Klein–Gordon levels of a spinless particle in the cut-off Coulomb potential, from both sides

In the continuum in three dimensions (ħ = c = 1, unit mass), (E − V)²ψ = (1 − ∇²)ψ with V = −0.4/(r + 0.2). Bound the lowest positive E for ℓ = 0, ℓ = 1 and ℓ = 2. Errors are relative to the binding energy 1 − E.

Bounds are rounded outwards (lower ones down, upper ones up). Errors come from the printed numbers.

In each sector, and for any φ(r), completing a square gives 1 − ∇² ≥ M = 1 + φ′ + (2ℓ + 2)φ/r − φ². A solution needs (E − V)² ≥ M somewhere, and V ≤ 0, so E ≥ inf L with L = V + √M. From above, a trial energy E < 1 is at or above the level once ⟨(E − V)²⟩ ≥ 1 + ⟨p²⟩ in some state, so any reduced radial function u gives E ≤ ⟨V⟩ + √(1 + ⟨p²⟩ − ⟨V²⟩ + ⟨V⟩²). From a simple start, and with coefficients from convex optimization, each step adds the term that does best and can be rounded and proved in interval arithmetic, with near ties going to the shorter formula. A few of the others, picked by rank, are compared with it, using unrounded and uncertified optima. The tables give L at a few radii, the lower bound's error, and the time to round and prove it. Errors are measured from the middle of a validated node count's interval.

Take ℓ = 0. As V ≥ −0.4/r, N = ½ + √(0.25 − 0.16) ≈ 0.800000 gives E ≥ N/√(N² + 0.16) ≥ 0.8944 (51%).
1. With φ = 0.37, M = 0.74/r + 0.8631 and L ≥ 0.9284, tightest at r ≈ 2.8.
2. Adding r/√(1 + r²) removes 67% of the error. That gain would be 78% as large with e^(−r) and 27% with r/(1 + r²). With φ = 0.3 + 0.0665r/√(1 + r²), M = 0.6/r + 0.91 + 0.1995/√(1 + r²) − 0.0399r/√(1 + r²) − 0.00442225r²/(1 + r²) − 0.0665r²/(1 + r²)^(3/2) and L ≥ 0.92961, tightest at r ≈ 0.66 and 3.8.
3. Adding e^(−5r) removes 54% of the error. That gain would be 92% as large with r/√(0.04 + r²) and 23% with r/(2 + r). With φ = 0.2854 + 0.079r/√(1 + r²) − 0.14e^(−5r), M = 0.5708/r + 0.91854684 + 0.237/√(1 + r²) − 0.0450932r/√(1 + r²) − 0.006241r²/(1 + r²) − 0.079r²/(1 + r²)^(3/2) − 0.28e^(−5r)/r + 0.779912e^(−5r) + 0.02212r e^(−5r)/√(1 + r²) − 0.0196e^(−10r) and L ≥ 0.92993, tightest at r ≈ 3.1.
4. Adding r/√(25 + r²) removes 75% of the error. That gain would be 99.9% as large with r e^(−0.1r) and 79% with r/(1 + r²). With φ = 0.288 + 0.07345r/√(1 + r²) − 0.16e^(−5r) + 0.0049r/√(25 + r²), φ′ + 2φ/r = 0.576/r + 0.07345(3 + 2r²)/(1 + r²)^(3/2) + 0.16(5 − 2/r)e^(−5r) + 0.0049(75 + 2r²)/(25 + r²)^(3/2) and L ≥ 0.930137, tightest at r ≈ 1.2 and 5.8.
A node count gives 0.93020557 < E < 0.93020558.
step | L(0.5) | L(1.7) | L(3.5) | L(6.3) | L(10) | error | time
1 | 0.9593 | 0.9289 | 0.9285 | 0.9287 | 0.9288 | 2.6% | 20 ms
2 | 0.93117 | 0.93025 | 0.92963 | 0.92974 | 0.92992 | 0.85% | 80 ms
3 | 0.93034 | 0.93024 | 0.92994 | 0.93023 | 0.93052 | 0.39% | 0.2 s
4 | 0.930906 | 0.930168 | 0.930141 | 0.930138 | 0.930159 | 0.098% | 0.3 s
u = r e^(−0.36r) has ⟨p²⟩ = 81/625 = 0.1296, ⟨V⟩ ≈ −0.1284357 and ⟨V²⟩ ≈ 0.0252678, so the root is about 1.0586916 and E ≤ 0.930256 (0.072%). u = r^1.03 e^(−0.369r) has ⟨p²⟩ ≈ 0.12845377, ⟨V⟩ ≈ −0.12808671 and ⟨V²⟩ ≈ 0.02487158, so the root is about 1.05829504 and E ≤ 0.9302084 (0.0040%). The Schrödinger level, near 0.93552 with its rest mass, is too high by about 7.6%.

Take ℓ = 1. As V ≥ −0.4/r, N = ½ + √(2.25 − 0.16) ≈ 1.94568 gives E ≥ N/√(N² + 0.16) ≥ 0.9795 (5.7%).
1. With φ = 0.196, M = 0.784/r + 0.961584 and L ≥ 0.980579, tightest at r ≈ 8.9.
2. Adding r/√(4 + r²) removes 86% of the error. That gain would be 62% as large with r e^(−0.5r). With φ = 0.1882 + 0.0078r/√(4 + r²), M = 0.7528/r + 0.96458076 + 0.039/√(4 + r²) − 0.00293592r/√(4 + r²) − 0.00006084r²/(4 + r²) − 0.0078r²/(4 + r²)^(3/2) and L ≥ 0.980594, tightest at r ≈ 12.
3. Adding e^(−0.5r) removes 53% of the error. That gain would be 92% as large with r/(25 + r²). With φ = 0.1865 + 0.009514r/√(4 + r²) + 0.0011e^(−0.5r), φ′ + 4φ/r = 0.746/r + 0.038056(5 + r²)/(4 + r²)^(3/2) + 0.00055(8/r − 1)e^(−0.5r) and L ≥ 0.9805953, tightest at r ≈ 7.0 and 16.
A node count gives 0.980596448 < E < 0.980596449.
step | L(3) | L(7) | L(12) | L(18) | L(30) | error | time
1 | 0.980856 | 0.980583 | 0.980582 | 0.980588 | 0.980595 | 0.090% | 20 ms
2 | 0.9805985 | 0.9805964 | 0.9805940 | 0.9805951 | 0.9805975 | 0.013% | 0.1 s
3 | 0.9805970 | 0.9805954 | 0.9805954 | 0.9805954 | 0.9805963 | 0.0059% | 0.2 s
u = r² e^(−0.2r) has ⟨p²⟩ = 1/25 = 0.04, ⟨V⟩ ≈ −0.03897319 and ⟨V²⟩ ≈ 0.00197880, so the root is about 1.01957840 and E ≤ 0.9806053 (0.046%). u = r^2.01 e^(−0.197r) has ⟨p²⟩ ≈ 0.0384241195, ⟨V⟩ ≈ −0.0382183864 and ⟨V²⟩ ≈ 0.0019009560, so the root is about 1.0188149040 and E ≤ 0.980596518 (0.00036%).

Take ℓ = 2. As V ≥ −0.4/r, N = ½ + √(6.25 − 0.16) ≈ 2.96779 gives E ≥ N/√(N² + 0.16) ≥ 0.99103 (2.3%).
1. With φ = 0.13215, M = 0.7929/r + 0.9825363775 and L ≥ 0.99122787, tightest at r ≈ 21.
A node count gives 0.991228659 < E < 0.991228660.
step | L(9) | L(16) | L(25) | L(37) | L(60) | error | time
1 | 0.99123734 | 0.99122824 | 0.99122796 | 0.99122840 | 0.99122891 | 0.0090% | 20 ms
u = r³ e^(−0.13r) has ⟨p²⟩ = 0.0169, ⟨V⟩ ≈ −0.01715537 and ⟨V²⟩ ≈ 0.00035140, so the root is about 1.00838629 and E ≤ 0.9912310 (0.027%). u = r^3.01 e^(−0.133r) has ⟨p²⟩ ≈ 0.017571699, ⟨V⟩ ≈ −0.017489548 and ⟨V²⟩ ≈ 0.000364951, so the root is about 1.008718312 and E ≤ 0.99122877 (0.0013%).

Without the node counts, the best bounds above put the steps from one of these levels to the next between 0.050386 and 0.050460, and between 0.0106313 and 0.0106335.